The transverse-field Ising model on a three-bladed propeller of triangles, at Γ = 2

With Pauli matrices on 7 sites, H = C − Γ Σ Xᵢ and C = Σ J ZᵢZⱼ over 9 bonds:
J = −1 on 1–2, 1–3, 1–4, 1–5, 1–6, 1–7, 2–3, 4–5, 6–7
Bound the lowest energy E₀.

Bounds are rounded outwards (lower ones down, upper ones up), and the values g(b) are rounded down before they are summed. Errors come from the printed bounds.

C is least, −9, in 2 configurations, such as all up. So −9 − 7×2 = −23 ≤ E₀ ≤ −14, the energy with every X = 1. Give each site half of its bonds' energy, of size at most ½Σ|J|. Xᵢ anticommutes with that, so E₀ ≥ −6×√(2² + 1²) − √(2² + 3²) ≥ −17.022.

No off-diagonal element is positive, so E₀ ≥ min Hψ/ψ over configurations, for any ψ > 0 (Barta). Take ψ = r^(C/2) with r = 0.793. If flipping site i raises C by 2bᵢ, then Hψ/ψ = Σ g(bᵢ) with g(b) = −b/2 − 2×0.793ᵇ, which is at least −3.498 at b = 6, −2.791 at 4, −2.258 at 2, −2 at 0, −2.181 at −2, −3.058 at −4, −5.043 at −6. The worst configuration at each value of C:
C | configurations | down spins of the worst | Hψ/ψ
−9 | 2 | {} | g(6) + 6g(2) ≥ −17.046
−5 | 18 | {2} | g(4) + 4g(2) + g(0) + g(−2) ≥ −16.004
−1 | 54 | {2,4} | 3g(2) + 2g(0) + 2g(−2) ≥ −15.136
3 | 54 | {1} | 6g(0) + g(−6) ≥ −17.043
So Barta's bound is E₀ ≥ −17.046.

The eigenvector certifies −15.50508 ≤ E₀ ≤ −15.50507. It has mean X ≈ 0.86, and weight ≈ 0.18 on the 2 minima of C. Optimized Barta and Rayleigh bounds, with sizes counted after symmetry, and errors from that upper end relative to the 1.50507 that it gains below −14:
  log ψ ∝ C (1 parameter): −17.044 (102%) and −15.445 (4.0%)
  a weight per bond (2 parameters): −16.247 (49%) and −15.449 (3.7%)
  + ZᵢZⱼ at distance 2 (3 parameters): −15.800 (20%) and −15.5006 (0.30%)
  + any function of each bᵢ (7 parameters): −15.5121 (0.47%) and −15.50506 (<0.01%)
Minimizing ⟨H⟩ subject only to ⟨O†O⟩ ≥ 0 needs no enumeration. It gives −15.657 (10%; 11 moments) with O spanned by 1 and single Paulis, −15.657 (10%; 17 moments) with bond ZZ too and −15.5107 (0.37%; 50 moments) with all bond strings.

The two simple lower bounds at other fields, each retuned:
Γ | anticommutation ≥ | r | Barta ≥ | E₀ ≤
0.25 | −9.20 | 0.533 | −9.44 | −9.09
1 | −11.65 | 0.694 | −12.01 | −10.61
3 | −23.22 | 0.848 | −23.07 | −21.90
10 | −70.74 | 0.9504 | −70.57 | −70.23